Metropolis dynamics of the Lifson–Roig helix–coil model

Each residue of an infinite chain is coil (c) or helical (h). A configuration's weight has a factor 2/3 for each h between two h's and 1/5 for each h that is next to a c. Each site flips at the rate min(1, new weight/old weight). Bound the generator's gap Δ in equilibrium.

All bounds are rounded outwards (lower ones down, upper ones up), and the certificate's g − Σa is rounded down. The percentage width comes from the printed bounds, as does the percentage after “at least”, which is rounded down.

Minus the generator is H = Σhᵢ, where hᵢ flips site i (the dot), and is a projector times the sum g of its two rates:
context | c → h | h → c | g
cc·cc cc·ch cc·hc ch·cc ch·ch hc·cc hc·ch hc·hc | 1/5 | 1 | 6/5
cc·hh ch·hc hc·hh hh·cc hh·ch | 2/3 | 1 | 5/3
ch·hh hh·hc | 1 | 9/20 | 29/20
hh·hh | 1 | 27/200 | 227/200

Path coupling gives Δ ≥ κ if a one-site difference between two copies always heals faster, by κ, than it spreads. It spreads to a neighbour at the difference of that neighbour's two flip rates. The worst contexts, one for each net rate:
context | healing rate | spreading rates at offsets −2,−1,1,2 | net
cchh·hhhh | 227/200 | 0, 11/20, 173/200, 63/200 | −119/200
cchh·hhhc | 227/200 | 0, 11/20, 173/200, 11/20 | −83/100
hhhh·hhhh | 227/200 | 63/200, 173/200, 173/200, 63/200 | −49/40
chhh·hhhh | 227/200 | 11/20, 173/200, 173/200, 63/200 | −73/50
chhh·hhhc | 227/200 | 11/20, 173/200, 173/200, 11/20 | −339/200
So it fails.

On 2 free sites (in parentheses) between fixed ones, the slowest blocks of H are
cc(cc,ch,hc,hh)hc (and 3 more with this spectrum): [[6,−3,−3,0], [−15,25,0,−10], [−15,0,25,−10], [0,−15,−15,30]]/15, eigenvalues 0, 1, 5/3, 46/15
ch(cc,ch,hc,hh)hc: [[8,−4,−4,0], [−20,40,0,−20], [−20,0,40,−20], [0,−9,−9,18]]/20, characteristic polynomial x(x − 2)(50x² − 165x + 83), eigenvalues 0, (33 − 5√17)/20, 2, (33 + 5√17)/20
ch(cc,ch,hc,hh)hh (and 1 more with this spectrum): [[520,−400,−120,0], [−600,1200,0,−600], [−600,0,1200,−600], [0,−270,−81,351]]/600, characteristic polynomial x(x − 2)(3000x² − 10355x + 5876), eigenvalues 0, 0.716, 2, 2.74
hh(cc,ch,hc,hh)hh: [[800,−400,−400,0], [−600,1200,0,−600], [−600,0,1200,−600], [0,−81,−81,162]]/600, characteristic polynomial x(x − 2)(300x² − 1081x + 589), eigenvalues 0, 0.669, 2, 2.93

On 3 free sites, the slowest blocks of H are
ch(ccc,cch,chc,chh,hcc,hch,hhc,hhh)hh (and 1 more with this spectrum): [[640,−400,−120,0,−120,0,0,0], [−600,1120,0,−400,0,−120,0,0], [−600,0,1600,−600,0,0,−400,0], [0,−600,−270,1470,0,0,0,−600], [−600,0,0,0,1400,−400,−400,0], [0,−600,0,0,−600,1800,0,−600], [0,0,−600,0,−600,0,1800,−600], [0,0,0,−270,0,−81,−81,432]]/600, eigenvalues 0, 0.560, 1.52, 1.93, 2.04, …
hh(ccc,cch,chc,chh,hcc,hch,hhc,hhh)hh: [[920,−400,−120,0,−400,0,0,0], [−600,1400,0,−400,0,−400,0,0], [−600,0,1800,−600,0,0,−600,0], [0,−600,−270,1470,0,0,0,−600], [−600,0,0,0,1400,−400,−400,0], [0,−600,0,0,−600,1800,0,−600], [0,0,−270,0,−600,0,1470,−600], [0,0,0,−81,0,−81,−81,243]]/600, eigenvalues 0, 0.508, 1.57, 1.99, 2.21, …

A short certificate, checked exactly, is M = 0.5{h₁,h₂} + 0.5{h₂,h₃} + {h₁,h₃} + ΣᵢΣ_P aᵢ(P) g(P) Pᵢ ≥ 0, where h = Σg(P) P, with one projector P for each context:
context | g | a₁, a₂, a₃ | g − Σa
cc·cc | 6/5 | 0.5, −0.08, 0.5 | 0.28
cc·ch, cc·hc | 6/5 | −0.2, 0.5, 0.62 | 0.28
cc·hh | 5/3 | 0.26, 0.55, 0.57 | 0.286
ch·cc, hc·cc | 6/5 | 0.6, 0.5, −0.18 | 0.28
ch·ch | 6/5 | −0.25, 1.48, −0.31 | 0.28
ch·hc | 5/3 | 1, −0.6, 0.98 | 0.286
ch·hh | 29/20 | 0.3, −0.35, 1.22 | 0.28
hc·ch, hc·hc | 6/5 | −0.3, 1.5, −0.28 | 0.28
hc·hh | 5/3 | 0.27, 0.85, 0.26 | 0.286
hh·cc | 5/3 | 0.6, 0.5, 0.28 | 0.286
hh·ch | 5/3 | 0.24, 0.85, 0.29 | 0.286
hh·hc | 29/20 | 1.2, −0.33, 0.3 | 0.28
hh·hh | 227/200 | 0.35, 0.2, 0.3 | 0.285
The anticommutators have total weight 1 at each distance up to 2, as in H², and farther terms commute and have products ≥ 0. So the translates of M add up to at most H² − 0.28H, and Δ ≥ 0.28.

The transfer matrix on cc, ch, hc, hh is [[15,15,0,0], [0,0,3,3], [15,15,0,0], [0,0,3,10]]/15. From x(75x³ − 125x² + 35x + 7) = 0 its top eigenvalue is 1.222, with left vector (1, 1, 0.2225, 0.3598) and right (1, 0.2225, 1, 0.3598). Unrounded, these give P(ccc) = 0.5196, P(cch) = 0.1156, P(chc) = 0.1039, P(chh) = 0.0374, P(hcc) = 0.1156, P(hch) = 0.0257, P(hhc) = 0.0374, P(hhh) = 0.0448.

Upper bounds. A test function Σₓe^(ikx)uₓ gives Δ ≤ f/S, its Dirichlet form over its variance, per site. Below, [w] is 1 where the string w occurs and 0 elsewhere. For u = [c] at k = 0, f sums probability × rate × |change|² over one direction of each move that contributes: c(h→c) 0.1413 × 1 × 1; h(h→c)c 0.03739 × 1 × 1; ch(h→c)hc 0.009271 × 1 × 1; ch(h→c)hh 0.01112 × 9/20 × 1; hh(h→c)hc 0.01112 × 9/20 × 1; hh(h→c)hh 0.01334 × 27/200 × 1. S is the Fourier sum of the covariances at all distances, and both come from unrounded values. The best few distinct bounds from each length of string, with k the best multiple of π/2 or π/3 for each u:
u | mean | covariance at distance 0, 1, … | k | S | f | Δ ≤
[c] | 0.776 | 0.174, 0.0323, 0.0206 | 0 | 0.314 | 0.200 | 0.637
[cc] | 0.635 | 0.232, 0.116, 0.0216 | 0 | 0.558 | 0.490 | 0.879
[hh] | 0.0822 | 0.0755, 0.0381, 0.0177 | 0 | 0.2187 | 0.1591 | 0.728
[ccc] | 0.520 | 0.250, 0.155, 0.0777 | 0 | 0.778 | 0.814 | 1.05
[hhh] | 0.0448 | 0.0428, 0.0224, 0.0113 | 0 | 0.130 | 0.106 | 0.816
[hhhh] | 0.0245 | 0.0239, 0.0127, 0.00668, 0.00337 | 0 | 0.07536 | 0.06672 | 0.886
Optimizing u on 3, 4, 5, 7, 9 sites (4, 8, 16, 64, 256 parameters, 0.7 s) gives Δ ≤ 0.576, 0.560, 0.555, 0.552, 0.552 at k = 0.

Lower bounds. Let εₘ be the least nonzero level of m consecutive terms with the worst fixed boundary. Terms more than 2 apart commute, so their products are ≥ 0, and ‖h‖ ≤ 5/3. Squaring the block and adding its translates, as Knabe did, then gives Δ ≥ (mεₘ − 2² × 5/3)/(m − 2), which no length below makes positive. More flexibly, a semidefinite program makes Σᵢⱼhᵢhⱼ/(m − |i − j|) − γΣhᵢ/m + Y⊗1 − 1⊗Y ≥ 0 on the block, where Y acts on the excited states of m − 1 terms, within each class of strings that they connect. Over all translates Y cancels and only distant products are missing, so H² ≥ γH and Δ ≥ γ.
m | largest matrix | εₘ ≥ | that boundary | unknowns in Y | γ | seconds
3 | 8 | 0.5077 | hh…hh | 96 | 0.294 | 0.1
4 | 16 | 0.4464 | hh…hh | 448 | 0.406 | 0.2
5 | 32 | 0.4270 | hh…hh | 1920 | 0.475 | 3
6 | 64 | 0.4265 | hh…hh | 7936 | 0.520 | 95
7 | 128 | 0.4347 | hh…hh | – | not run | 0.1
8 | 256 | 0.4461 | hh…hh | – | not run | 0.6

What mattered at m = 5. Each version of that inequality is limited by a worst block state (uncertified), whose products at distance 0, 1, … add up to about the best γ, in units of its energy. With Y = 0 it has 11, 24, 30, 24, 11% of its energy on successive terms, whereas Y forces equal shares.
version | % of its energy in the leading contexts | products by distance | γ
Y = 0 | hh·hh: 38, hc·hh: 11, hh·ch: 11, cc·hh: 10, the rest: 30 | 1.403, −1.006, −0.280, 0.014, 0.002 | 0.132
no products beyond distance 2 | hh·hh: 39, hc·hh: 10, hh·ch: 10, cc·hh: 8, the rest: 33 | 1.385, −0.836, −0.241 | 0.308
full | hh·hh: 21, cc·hh: 12, hh·cc: 12, ch·hh: 8, the rest: 47 | 1.422, −0.744, −0.278, 0.047, 0.028 | 0.475

So 0.520 ≤ Δ ≤ 0.552, a width of 5.8% of the upper bound. The level ε₈ ≤ 0.4462, with 5, 11, 16, 18, 18, 16, 11, 5% of its energy on successive terms, lies at least 14% below Δ: the ends put it inside the bulk gap.